3-state Potts model on the spinel cation lattice, with J₁, J₂, J₃ and J₄

The infinite spinel cation lattice has sites (1,1,−3), (3,−1,−1) of type A and (0,0,0), (2,2,0), (2,0,2), (0,2,2) of type B, repeated with periods (4,4,0), (4,0,4) and (0,4,4), with metric R² = x² + y² + z². Each site has one of 3 colours s, and H = Σ J δ(sᵢ, sⱼ), counting each pair once, with couplings labelled by symmetry class.

class | R² | example | pairs per site
1 | 8 | (0,0,0) to (2,2,0), B–B | 2
2 | 11 | (−3,1,1) to (0,0,0), A–B | 4
3 | 12 | (−1,3,−1) to (−3,1,1), A–A | 2/3
4 | 24 | (0,0,0) to (4,−2,2), B–B | 4

Bound the ground-state energy per site, E₀, for (J₁, J₂, J₃, J₄) = (10, −4, −4, −1), (12, −3, −5, 13), (20, 2, 11, 18) and (−10, 5, 4, 7).

With spatial averages P = ⟨δ(sᵢ, sⱼ)⟩, the energy per site is E = 2J₁P₁ + 4J₂P₂ + (2/3)J₃P₃ + 4J₄P₄. An inequality that holds in every state of a small cluster can be averaged over all the cluster's symmetry images. That makes it a linear constraint on these moments in any configuration, periodic or not. Below, a, b, c, … are the values on a cluster's sites, in order, and brackets give the classes of their pairs. Each step adds a constraint that the last optimum violates, and minimizes E again. The steps were picked from a wider search, with the final certificate known.

For (10, −4, −4, −1), E = 20P₁ − 16P₂ − (8/3)P₃ − 4P₄. Term by term, E ≥ −68/3 at the moments (P₁, P₂, P₃, P₄) = (0, 1, 1, 1).
On the triangle a (0,0,0), b (−3,1,1), c (0,2,2) [ac in class 1; ab, bc in 2], weights 1, −1, 1 give ⟨Σ N²⟩ = 3 + 2P₁ − 4P₂ ≥ 1, or L₁ = 1 + P₁ − 2P₂ ≥ 0. Here N is the total weight of the sites of one colour, and 3 integers with a given sum have the least Σ N² when as equal as possible. It was −1 at the last optimum; now linear programming gives E ≥ −44/3 at (0, 1/2, 1, 1).
On the triangle a (0,0,0), b (2,2,0), c (4,−2,2) [ab in 1; ac, bc in 4], weights 1, 1, −1 give ⟨Σ N²⟩ = 3 + 2P₁ − 4P₄ ≥ 1, or L₂ = 1 + P₁ − 2P₄ ≥ 0. It was −1; now E ≥ −38/3 at (0, 1/2, 1, 1/2).
On the tetrahedron a (3,−1,−1), b (0,0,0), c (2,2,0), d (2,0,2) [bc, bd, cd in 1; ab, ac, ad in 2], weights −1, 1, 1, 1 give ⟨Σ N²⟩ = 4 + 6P₁ − 6P₂ ≥ 1+1, or L₃ = 1 + 3P₁ − 3P₂ ≥ 0. It was −1/2; now E ≥ −10 at (0, 1/3, 1, 1/2).
On the regular tetrahedron a (0,0,0), b (2,2,0), c (2,0,2), d (0,2,2) [all pairs in class 1], unit weights give ⟨Σ N²⟩ = 4 + 12P₁ ≥ 4+1+1, or L₄ = −1 + 6P₁ ≥ 0. It was −1; now E ≥ −29/3 at (1/6, 1/2, 1, 7/12).
The certificate is E + 29/3 = 2L₂ + (16/3)L₃ + (1/3)L₄ + (8/3)(1 − P₃), in which no term is negative. From above, a search of periodic cells suggests colour 1 at (4,2,−2), (0,0,0), (−2,4,2), (2,−2,4); colour 2 at (2,4,−2), (−2,−2,0), (0,2,2), (4,0,4); otherwise colour 3, with periods (8,0,0), (0,8,0), (0,0,8) (24-site cell). Per cell 8 of 48, 48 of 96, 16 of 16 and 56 of 96 pairs are alike, which matches the optimum, so E₀ = −29/3.
Relative to the ordering energy (a uniformly random configuration’s energy minus this one’s), −8/9 + 29/3 = 79/9, the gap went 148%, 57%, 34%, 3.8%, 0, and dropping one constraint reopens it to 19% (L₂), 15% (L₃) or 3.8% (L₄). For general couplings the multipliers are −2J₄ on L₂, −4J₂/3 on L₃, (J₁ + 2J₂ + J₄)/3 on L₄ and −2J₃/3 on (1 − P₃). Varying J₂ alone, the proof holds for −9/2 ≤ J₂ ≤ 0. Above 0 the structure is beaten by colour 1 at (2,4,−2), (0,0,0), (4,−2,2), (−2,2,4); colour 2 at (0,−2,−2), (4,2,−2), (−2,−2,0), (2,2,0), (2,0,2), (−2,4,2), (4,0,4), (0,4,4); otherwise colour 3, with periods (8,0,0), (0,8,0), (0,0,8) (24-site cell), with moments (1/6, 1/4, 1, 7/12).

For (12, −3, −5, 13), E = 24P₁ − 12P₂ − (10/3)P₃ + 52P₄. With L₁ to L₄, E ≥ −16/3 at (1/6, 1/2, 1, 0).
On the tetrahedron a (−2,−2,0), b (0,0,0), c (2,0,2), d (0,2,2) [ab, bc, bd, cd in 1; ac, ad in 4], unit weights give ⟨Σ N²⟩ = 4 + 8P₁ + 4P₄ ≥ 4+1+1, or L₅ = −1 + 4P₁ + 2P₄ ≥ 0. It was −1/3; now E ≥ −13/3 at (1/4, 7/12, 1, 0).
On the tetrahedron a (−4,2,−2), b (0,0,0), c (−3,1,1), d (−2,4,2) [ac, bc, cd in 2; ab, ad, bd in 4], weights 1, 1, −1, 1 give ⟨Σ N²⟩ = 4 − 6P₂ + 6P₄ ≥ 1+1, or L₆ = 1 − 3P₂ + 3P₄ ≥ 0. It was −3/4; now E ≥ −4/3 at (1/4, 1/3, 1, 0).
On a (0,−2,−2), b (6,0,−2), c (4,2,−2), d (6,−2,0), e (0,0,0), f (2,2,0), g (4,−2,2) [ae, bc, bd, cf, dg, ef in 1; af, bf, bg, cd, ce, eg, fg in 4; ac, ag, cg, df in a further class 6′, with R² = 32; ab, ad, be, de in a further class 7, with R² = 40], weights −1, 2, 1, 1, 1, 1, 2 give ⟨Σ N²⟩ = 13 + 14P₁ + 22P₄ ≥ 9+4+4, or L₇ = −2 + 7P₁ + 11P₄ ≥ 0. It was −1/4; now E ≥ −10/21 at (2/7, 1/3, 1, 0).
On (6,0,−2), (0,0,0), (4,4,0) [ac in 4; bc in a further class 6″, with R² = 32; ab in 7], weights 1, −1, 1 give ⟨Σ N²⟩ = 3 + 2P₄ − 2P₆″ − 2P₇ ≥ 1, or 1 + P₄ − P₆″ − P₇ ≥ 0. On the tetrahedron a (4,2,−2), b (6,−2,0), c (0,0,0), d (2,0,2) [cd in 1; ab, ac, ad, bd in 4; bc in 7], unit weights give ⟨Σ N²⟩ = 4 + 2P₁ + 8P₄ + 2P₇ ≥ 4+1+1, or −1 + P₁ + 4P₄ + P₇ ≥ 0. On a (0,−2,−2), b (−2,0,−2), c (−2,−2,0), d (0,0,0), e (2,2,0), f (2,0,2), g (0,2,2) [ab, ac, ad, bc, bd, cd, de, df, dg, ef, eg, fg in 1; ae, af, be, bg, cf, cg in 4; ag, bf, ce in 6″], unit weights give ⟨Σ N²⟩ = 7 + 24P₁ + 12P₄ + 6P₆″ ≥ 9+4+4, or −5 + 12P₁ + 6P₄ + 3P₆″ ≥ 0. Adding these three with weights 3, 3 and 1 cancels P₆″ and P₇ and leaves L₈ = −5 + 15P₁ + 21P₄ ≥ 0. It was −5/7; now E ≥ 2/3 at (1/3, 1/3, 1, 0).
The certificate is E − 2/3 = 4L₆ + (8/5)L₈ + (10/3)(1 − P₃) + (32/5)P₄. Take colour 1 where z ≡ 0 mod 6; colour 2 for 2; otherwise colour 3 (18-site cell). Per cell 12 of 36, 24 of 72, 12 of 12 and 0 of 72 pairs are alike, which matches the optimum, so E₀ = 2/3.
Relative to the ordering energy, 182/9 − 2/3 = 176/9, the gap went 31%, 26%, 10%, 5.8%, 0, and dropping one constraint reopens it to 20% (L₆) or 5.8% (L₈). As P₁ = 1/3 + (1/15)L₈ − (7/5)P₄, any configuration within ε of E₀ has 1/3 − (7/32)ε ≤ P₁ ≤ 1/3 + (1/24)ε.

For (20, 2, 11, 18), E = 40P₁ + 8P₂ + (22/3)P₃ + 72P₄. With L₁ to L₈, E ≥ 40/3 at (1/3, 0, 0, 0).
On the sites of L₆, unit weights give ⟨Σ N²⟩ = 4 + 6P₂ + 6P₄ ≥ 4+1+1, or L₉ = −1 + 3P₂ + 3P₄ ≥ 0. It was −1; now E ≥ 16 at (1/3, 1/3, 0, 0).
The certificate is E − 16 = (8/3)L₈ + (8/3)L₉ + (22/3)P₃ + 8P₄. Take colour 1 where z ≡ 0, 6, 11 mod 12; colour 2 for 3, 4, 7, 10; otherwise colour 3 (18-site cell). Per cell 12 of 36, 24 of 72, 0 of 12 and 0 of 72 pairs are alike, which matches the optimum, so E₀ = 16.
Relative to the ordering energy, 382/9 − 16 = 238/9, the gap went 10%, 0, and dropping one constraint reopens it to 7.2% (L₈) or 10% (L₉). In this structure (1,1,5) and (3,3,11) and their periodic copies can each change at no cost, and no two share a term, so the residual entropy is at least (1/9) ln 2 per site.

For (−10, 5, 4, 7), E = −20P₁ + 20P₂ + (8/3)P₃ + 28P₄. With L₁ to L₉, E ≥ −40/3 at (1, 1/3, 0, 0).
On (−2,−2,0), (0,0,0), (2,0,2) [ab, bc in 1; ac in 4], weights 1, −1, 1 give ⟨Σ N²⟩ = 3 − 4P₁ + 2P₄ ≥ 1, or L₁₀ = 1 − 2P₁ + P₄ ≥ 0. It was −1; now E ≥ −4 at (2/3, 0, 0, 1/3).
On the tetrahedron a (3,−1,−1), b (0,0,0), c (1,−3,1), d (4,−2,2) [ab, ad, bc, cd in 2; ac in 3; bd in 4], unit weights give ⟨Σ N²⟩ = 4 + 8P₂ + 2P₃ + 2P₄ ≥ 4+1+1, or L₁₁ = −1 + 4P₂ + P₃ + P₄ ≥ 0. It was −2/3; now E ≥ −32/9 at (5/9, 2/9, 0, 1/9).
On a (−4,2,−2), b (−1,3,−1), c (0,0,0), d (−3,1,1), e (−2,4,2) [ab, ad, bc, be, cd, de in 2; bd in 3; ac, ae, ce in 4], unit weights give ⟨Σ N²⟩ = 5 + 12P₂ + 2P₃ + 6P₄ ≥ 4+4+1, or L₁₂ = −2 + 6P₂ + P₃ + 3P₄ ≥ 0. It was −1/3; now E ≥ −10/3 at (1/2, 1/3, 0, 0).
On a (0,−2,−2), b (6,0,−2), c (6,−2,0), d (0,0,0), e (2,2,0), f (4,−2,2), g (2,0,2) [ad, bc, cf, de, dg, eg, fg in 1; ae, ag, be, bf, cg, df, ef in 4; af, bg, ce in 6′; ab, ac, bd, cd in 7], weights 1, 1, −1, 1, 1, 2, −1 give ⟨Σ N²⟩ = 10 − 10P₁ + 16P₄ ≥ 4+1+1, or L₁₃ = 2 − 5P₁ + 8P₄ ≥ 0. It was −1/2; now E ≥ −92/33 at (6/11, 8/33, 3/11, 1/11).
On a cluster of 10 sites, optimized weights (not listed), checked on all 3¹⁰ states, give L₁₄ = 1 − 12P₁ + 12P₂ + 23P₄ ≥ 0. It was −6/11; now E ≥ −86/33 at (6/11, 19/66, 0, 1/11).
On the regular tetrahedron a (0,0,0), b (4,4,0), c (4,0,4), d (0,4,4) [bc, bd, cd in 6′; ab, ac, ad in 6″], unit weights give ⟨Σ N²⟩ = 4 + 6P₆′ + 6P₆″ ≥ 4+1+1, or −1 + 3P₆′ + 3P₆″ ≥ 0. On the tetrahedron a (0,0,0), b (−4,4,0), c (−6,0,2), d (−2,2,4) [ad, bc, bd, cd in 4; ab in 6′; ac in 7], unit weights give ⟨Σ N²⟩ = 4 + 8P₄ + 2P₆′ + 2P₇ ≥ 4+1+1, or −1 + 4P₄ + P₆′ + P₇ ≥ 0. On a (−2,−2,0), b (0,0,0), c (2,2,0), d (4,−2,2), e (2,0,2) [ab, bc, be, ce, de in 1; ae, bd, cd in 4; ac in 6″; ad in 7], weights −1, 1, 1, 1, −1 give ⟨Σ N²⟩ = 5 − 6P₁ + 6P₄ − 2P₆″ − 2P₇ ≥ 1, or 2 − 3P₁ + 3P₄ − P₆″ − P₇ ≥ 0. On a (4,0,−4), b (2,−4,−2), c (0,−2,−2), d (4,−4,0), e (0,0,0), f (2,2,0), g (2,0,2) [bc, bd, ce, ef, eg, fg in 1; ab, ac, af, be, cd, cf, cg, dg in 4; ad, ae, bg, de in 6′; ag, bf, df in 7], weights 1, −1, 2, 1, −1, 1, 1 give ⟨Σ N²⟩ = 10 − 12P₁ + 20P₄ − 4P₆′ + 2P₇ ≥ 4+1+1, or 2 − 6P₁ + 10P₄ − 2P₆′ + P₇ ≥ 0. Adding these four with weights 1, 1, 3 and 2 cancels P₆′, P₆″ and P₇ and leaves L₁₅ = 8 − 21P₁ + 33P₄ ≥ 0. It was −5/11; now E ≥ −68/27 at (5/9, 7/27, 1/9, 1/9).
The certificate is E + 68/27 = (269/45)L₁₀ + (8/3)L₁₂ + (1/3)L₁₄ + (26/135)L₁₅. Take colour 1 at (4,2,−2), (2,4,−2), (3,−1,−1), (2,2,0), (4,4,0), (−1,−1,3); colour 2 at (0,−2,−2), (−2,0,−2), (−2,−2,0), (0,0,0), (0,2,2), (−2,4,2), (3,3,3), (−2,2,4), (0,4,4); otherwise colour 3, with periods (8,0,0), (0,8,0), (0,0,8) (24-site cell). Per cell 28 of 48, 20 of 96, 4 of 16 and 16 of 96 pairs are alike, and the moments are (7/12, 5/24, 1/4, 1/6), so −68/27 ≤ E₀ ≤ −13/6. The gap, (1/3)·(1/3) + (26/135)·(5/4) = 19/54, comes from L₁₄ = 1/3 and L₁₅ = 5/4. The search did not close it.
Relative to the ordering energy, 92/9 + 13/6 = 223/18, the gap went 90%, 15%, 11%, 9.4%, 5.0%, 3.5%, 2.8%, and dropping one constraint widens it to 29% (L₁₀), 7.9% (L₁₂), 4.0% (L₁₄) or 3.5% (L₁₅). The simpler choice of colour 1 where y ≡ 0, 6 mod 8; colour 2 for 2, 4; otherwise colour 3 (12-site cell) has moments (2/3, 0, 1, 1/3), so the certificate's nonzero terms are L₁₄ = 2/3 and L₁₅ = 5, and it lies (1/3)·(2/3) + (26/135)·5 = 32/27 above the lower bound.

The searches whose results were kept took 1 s.